A moment bootstrap for the Hubbard model with correlated hopping on the face-centred cubic lattice at n = 1/4

Spin-½ electrons move on an infinite three-dimensional lattice. The bond vectors, in the lattice basis, are (1,0,0), (0,1,0), (0,0,1), (1,0,−1), (1,−1,0), (0,1,−1). Each site has twelve bonds.

  H = Σ_bonds [−t T_ij + κ(X_ij + X_ji)] + Σ_sites U d_i,

with T_ij = Σ_σ (c†_iσ c_jσ + h.c.), n_i = n_i↑ + n_i↓, d_i = n_i↑ n_i↓ and X_ij = Σ_σ (c†_iσ c_jσ + h.c.) n_i,−σ. Here t = 1, κ = 0.2 and U = 12. There are n = 1/4 electrons per site, and e is the ground-state energy per site. Which families of operators raise the lower bound on e most?

Bounds on e are rounded outwards (lower ones down, upper ones up), and a tiny safety margin can shift even round values. Gaps and percentages come from the rounded bounds.

For any operators O_a, the matrix ⟨O_a† O_b⟩ is positive semidefinite. The expectation values (moments) of a ground state averaged over the symmetries of H obey this. So the least energy of all symmetric moments that do, and that have the given density, is a lower bound, which a sum of squares certifies. Sites are named by position, so 100 is the site at (1,0,0). The equation of motion
  [c↑(111), H] = −[c↑(011) + c↑(012) + c↑(021) + c↑(101) + c↑(102) + c↑(110) + c↑(112) + c↑(120) + c↑(121) + c↑(201) + c↑(210) + c↑(211)] + 0.2 n↓(011) c↑(011) + 0.2 n↓(012) c↑(012) + 0.2 n↓(021) c↑(021) + 0.2 n↓(101) c↑(101) + 0.2 n↓(102) c↑(102) + 0.2 n↓(110) c↑(110) + 12 n↓(111) c↑(111) + 0.2 n↓(112) c↑(112) + 0.2 n↓(120) c↑(120) + 0.2 n↓(121) c↑(121) + 0.2 n↓(201) c↑(201) + 0.2 n↓(210) c↑(210) + 0.2 n↓(211) c↑(211) + 0.2 [c†↓(011) + c†↓(012) + c†↓(021) + c†↓(101) + c†↓(102) + c†↓(110) + c†↓(112) + c†↓(120) + c†↓(121) + c†↓(201) + c†↓(210) + c†↓(211)] c↓(111) c↑(111) + 0.1 n(111) [c↑(011) + c↑(012) + c↑(021) + c↑(101) + c↑(102) + c↑(110) + c↑(112) + c↑(120) + c↑(121) + c↑(201) + c↑(210) + c↑(211)] − 0.2(S(111)·σ [c(011) + c(012) + c(021) + c(101) + c(102) + c(110) + c(112) + c(120) + c(121) + c(201) + c(210) + c(211)])↑
suggests which O to try, with S_i the spin at i and σ the Pauli matrices.

Positive density matrices on single bonds, kept throughout, give e ≥ −3.0001. At that optimum the amplitudes g = ⟨c†_i↑ c_j↑⟩ around a site have Σg² = 12 × 0.125² ≈ 0.188, above Pauli's limit ⟨n↑⟩(1 − ⟨n↑⟩) = 0.125 × 0.875 ≈ 0.109. Operators are taken from windows: those of radius 0 and 1, counted in bonds, around the sites 001 010 011 100 101 110 hold 6 and 38 sites. Taking as O every c_i and c†_i in the largest window gives −2.0339. That optimum has Σg² = 12 × 0.0829² ≈ 0.082. The site is empty, spin up, spin down or doubly occupied with probabilities 0.752, 0.123, 0.123 and 0.002, for which Cauchy–Schwarz allows 0.123(√0.752 + √0.002)² ≈ 0.102. Adding b_iσ = (2n_i,−σ − 1)c_iσ gives −1.9078.

Upper bounds come from trial states. Uncorrelated sites, filled at random so as to minimize just the on-site terms, have energy 0. A Hartree–Fock state with no appreciable local spins and about equal densities on all sites gives e ≤ −1.5103. Separate rods holding 13/24 of the bonds, in matrix-product states of bond dimension 50, give e ≤ −1.2182. A gap is the distance from a lower bound to −1.5103, relative to the energy 1.5103 gained over the uncorrelated sites.

Each round now tries every remaining family and keeps the best. One-site operators fill the window of radius 1, and the others that of radius 0, which has 12 bonds. Here a pair i, j is a bond; a triple i, j, k is any three connected sites; l is two bonds from i; ñ_i = n_i − 1. Adjoints and all spin components are included. The 4-site ρ is the density matrix of the sites 000 001 010 100. A ground state also has ⟨[H, O]⟩ = 0, which is tried for number-conserving O of low degree whose equation needs no new moments. Trials above a size limit were skipped. Each entry is the rise of the rounded lower bound, in percent of the distance 0.3975 from −1.9078 to the upper bound, and 0 stands for anything under 0.05.
family | new moments at first | round 1 | round 2 | round 3 | round 4
{n_i, n_i², S_i, c†_i c_j} | 80 | 0 | 0 | 0 | 0
{c_i c_i, c_i c_j} | 28 | 0 | 0 | 0 | 0.2
ñ_i c_j | 47 | 0.7 | 1.7 | kept | kept
S_i c_j | 49 | 4.3 | 1.7 | 1.8 | not tried
c†_i c_j c_j | 48 | 0 | 0 | 0.1 | not tried
S_i S_j | 7 | 0 | 0 | 0 | 0
ñ_i ñ_j | 5 | 0 | 0 | 0 | 0
{c†_i b_j, b†_i b_j} | 54 | 0 | 0.1 | 0.2 | 0.1
S_i b_j | 49 | 4.6 | kept | kept | kept
c†_i c_j c_k | 266 | 2.5 | 1.5 | 2.7 | kept
c_i c_j c_k | 51 | 0 | 0 | 0 | 0.2
S_i c_l | 20 | 0 | 0.7 | 0.7 | 0.7
4-site ρ | 69 | 0 | 0.1 | 0.4 | 0.4
⟨[H, O]⟩ = 0 | 0 | no equations | no equations | no equations | no equations
Once S_i b_j is in, the gain from ñ_i c_j grows from 0.7% to 1.7%.

In the ladder each row adds to those above it. The last columns are some uncertified means at one optimum. Sums and limits use their unrounded values.
added | moments | largest matrix | seconds for this solve alone | lower bound | gap | d_i | T_ij | X_ij | S_i·S_j | Σg² | its Cauchy–Schwarz limit
bonds only | 10 | 4 | <0.1 | −3.0001 | 99% | 0.000 | 0.500 | 0.000 | 0.000 | 0.188 | 0.094
c_i | 20 | 38 | <0.1 | −2.0339 | 35% | 0.002 | 0.331 | −0.029 | −0.038 | 0.082 | 0.102
b_i | 40 | 76 | 0.2 | −1.9078 | 26% | 0.000 | 0.318 | 0.000 | −0.015 | 0.076 | 0.094
S_i b_j | 89 | 100 | 0.4 | −1.8897 | 25% | 0.001 | 0.318 | 0.003 | −0.009 | 0.076 | 0.099
ñ_i c_j | 147 | 124 | 0.9 | −1.8830 | 25% | 0.001 | 0.319 | 0.006 | −0.010 | 0.076 | 0.101
c†_i c_j c_k | 436 | 244 | 14 | −1.8724 | 24% | 0.001 | 0.318 | 0.007 | −0.011 | 0.076 | 0.101
S_i c_l | 453 | 250 | 13 | −1.8697 | 24% | 0.002 | 0.318 | 0.007 | −0.011 | 0.076 | 0.101
all the others at once | 778 | 298 | 46 | −1.8590 | 23% | 0.002 | 0.319 | 0.012 | −0.009 | 0.076 | 0.103

From the bound −1.8697 after round 4, leaving out c_i costs 0.3799; b_i costs 0.0835; c†_i c_j c_k costs 0.0107; ñ_i c_j costs 0.0104; S_i b_j costs 0.0078; S_i c_l costs 0.0027.

The gap 0.3487 of the best bound splits among the terms of H by the difference of their uncertified means:
term | coefficient per site | mean in the bound | in the best trial state | part of the gap
d_i | 12 | 0.00239 | 0.01562 | 0.159
T_ij | −6 | 0.31923 | 0.29784 | 0.128
X_ij | 2.4 | 0.01158 | 0.03722 | 0.062

Result: −1.8590 ≤ e ≤ −1.5103, a gap of 23%.